A ground-state bootstrap for a spin-½ chain with XYY, X and Z terms

Each site n ∈ ℤ has a spin ½, with Pauli matrices Xₙ, Yₙ, Zₙ, and

H = Σₙ [−XₙYₙ₊₁Yₙ₊₂ − 2 Xₙ + 2 Zₙ].

Without a trial state, bound ⟨XₙYₙ₊₁Yₙ₊₂⟩ and the energy per site, e, in every translation-invariant ground state.

Bounds are rounded outwards (lower ones down, upper ones up). Widths and percentages come from the printed bounds.

A ground state is stationary and no local operator A can lower its energy, so ⟨[H, A]⟩ = 0 and ⟨A†[H, A]⟩ ≥ 0. Here

[H, Xₙ] = 2i(2Yₙ + Xₙ₋₂Yₙ₋₁Zₙ + Xₙ₋₁ZₙYₙ₊₁),
[H, Yₙ] = 2i(−2Xₙ − 2Zₙ − ZₙYₙ₊₁Yₙ₊₂),
[H, Zₙ] = 2i(2Yₙ − Xₙ₋₂Yₙ₋₁Xₙ − Xₙ₋₁XₙYₙ₊₁ + YₙYₙ₊₁Yₙ₊₂).

A semidefinite program over locally translation-invariant density matrices on four spins gives only ⟨XₙYₙ₊₁Yₙ₊₂⟩ ≥ −0.708. Each line adds one equation, or the real part of one inequality, rescaled and with its strings translated to the origin. It was picked for its gain and brevity, from up to 12 violated ones tried at that step. Its value at the previous optimum and the program's new bound follow.
- A = Z₁X₂ − 2iZ₁Y₂ + Z₁Z₂: ⟨24X₁ − 12Z₁ − 8X₁X₂ + 8X₁Z₂ − 4Y₁Y₂ + 19X₁Y₂Y₃ − Z₁Y₂Y₃ − 4X₁Y₂Y₃X₄ + 4X₁Y₂Y₃Z₄⟩ ≥ 16 (was −13.44), and now ⟨XₙYₙ₊₁Yₙ₊₂⟩ ≥ −0.129.
- A = Z₂ − X₁X₂ + iY₁X₂: ⟨2X₁ − 8Z₁ − 2X₁X₂ + X₁Z₂ + 2Y₁Y₂ − 4Z₁Z₂ + 6X₁Y₂Y₃ + X₁Y₂Z₃Y₄ + X₁Z₂Y₃Y₄⟩ ≥ 4 (was 1.66), and now ⟨XₙYₙ₊₁Yₙ₊₂⟩ ≥ −0.049.
- A = Y₁ + 2iZ₁: ⟨10X₁ − 2Z₁ − 4Y₁Y₂ + 13X₁Y₂Y₃⟩ ≥ 8 (was 5.62), and now ⟨XₙYₙ₊₁Yₙ₊₂⟩ ≥ 0.004.
- A = X₁ − 2iY₁ + 2Z₁: ⟨10X₁ − 7Z₁ − 4Y₁Y₂ + 9X₁Y₂Y₃ − Z₁Y₂Y₃⟩ ≥ 12 (was 11.28), and now ⟨XₙYₙ₊₁Yₙ₊₂⟩ ≥ 0.023.

Starting afresh from ⟨XₙYₙ₊₁Yₙ₊₂⟩ ≤ 0.708:
- A = X₁ − 2iY₁ + Z₁: ⟨12X₁ − 12Z₁ − 4Y₁Y₂ + 9X₁Y₂Y₃ − Z₁Y₂Y₃⟩ ≥ 16 (was 6.36), and now ⟨XₙYₙ₊₁Yₙ₊₂⟩ ≤ 0.396.
- A = X₁X₂ − 2iY₁X₂ + 2Z₁X₂: ⟨10X₁ − 16Z₁ + 8X₁Z₂ − 4Z₁Z₂ + 5X₁Y₂Y₃ + Z₁Y₂Y₃⟩ ≥ 12 (was 10.79), and now ⟨XₙYₙ₊₁Yₙ₊₂⟩ ≤ 0.337.
- A = Y₁Z₂X₃: ⟨2X₁Z₂X₃ − 2Y₁Y₂X₃ − 2Y₁Z₂Y₃ + Z₁X₂Z₃ + 2Z₁Z₂X₃ + X₁X₃X₄⟩ = 0 (was −0.48), and now ⟨XₙYₙ₊₁Yₙ₊₂⟩ ≤ 0.327.
- A = Y₁X₂X₃: ⟨2X₁X₂X₃ − 2Y₁X₂Y₃ − 2Y₁Y₂X₃ + 2Z₁X₂X₃ − Z₁Z₂Z₃ − X₁Z₃X₄ − Y₁Z₃Y₄⟩ = 0 (was −0.89), and now ⟨XₙYₙ₊₁Yₙ₊₂⟩ ≤ 0.301.

Starting afresh from e ≤ 2.901:
- A = Y₁X₂ − 2iY₁Y₂ + Z₁Y₂: ⟨26X₁ − 26Z₁ − 8X₁X₂ + 16X₁Z₂ − 4Y₁Y₂ − 8Z₁Z₂ + 13X₁Y₂Y₃ − 2X₁Z₂X₃ − 4X₁X₂Y₃Y₄⟩ ≥ 16 (was −55.13), and now e ≤ 0.143.
- A = 2Y₁ + 2iZ₁ − Y₁Z₂: ⟨10X₁ − Z₁ − 4X₁Z₂ − 4Y₁Y₂ + 4Z₁Z₂ + 9X₁Y₂Y₃ + 2X₁Z₂X₃⟩ ≥ 8 (was −6.01), and now e ≤ −1.039.
- A = X₁ − iY₁: ⟨2X₁ − 4Z₁ + 3X₁Y₂Y₃⟩ ≥ 4 (was 1.74), and now e ≤ −1.747.

The state may be averaged over complex conjugation and over the Pauli strings that commute with H, which settles many equations. With the remaining ones that fit the window (for single strings A within it), and the inequalities of all A on k adjacent spins, the bounds are as follows. Widths are those of e, relative to the estimate |e| ≈ 2.90022 from the trial state below.

spins | k | equations | ⟨XₙYₙ₊₁Yₙ₊₂⟩ | e | width / |e| | time
3 | 1 | 2 | 0.069 to 0.644 | −2.957 to −2.489 | 16% | 0.08 s
4 | 2 | 10 | 0.129 to 0.154 | −2.901 to −2.846 | 1.9% | 0.2 s
5 | 3 | 40 | 0.13962 to 0.14043 | −2.9004 to −2.8970 | 0.12% | 2 s
6 | 3 | 161 | 0.14002 to 0.14037 | −2.9004 to −2.8989 | 0.052% | 39 s

A matrix-product state of bond dimension 16 has ⟨XₙYₙ₊₁Yₙ₊₂⟩ = 0.1401 and proves e ≤ −2.90022. On five spins:

conditions | ⟨XₙYₙ₊₁Yₙ₊₂⟩
equations only | −0.463 to 0.463
equations, k = 1 | 0.120 to 0.166
equations, k = 2 | 0.1349 to 0.1430
equations, k = 3 | 0.13962 to 0.14043
e ≤ −2.90022 only | 0.1356 to 0.1451
equations, k = 3, e ≤ −2.90022 | 0.14002 to 0.14038

The interval from commutators, of width 0.00081, is 12 times narrower than the one from the trial energy, of width 0.0095. Without a trial state, the best bounds are 0.14002 ≤ ⟨XₙYₙ₊₁Yₙ₊₂⟩ ≤ 0.14037 and −2.9004 ≤ e ≤ −2.8989. They come from the first table's row for six spins. The programs' certificates are not printed.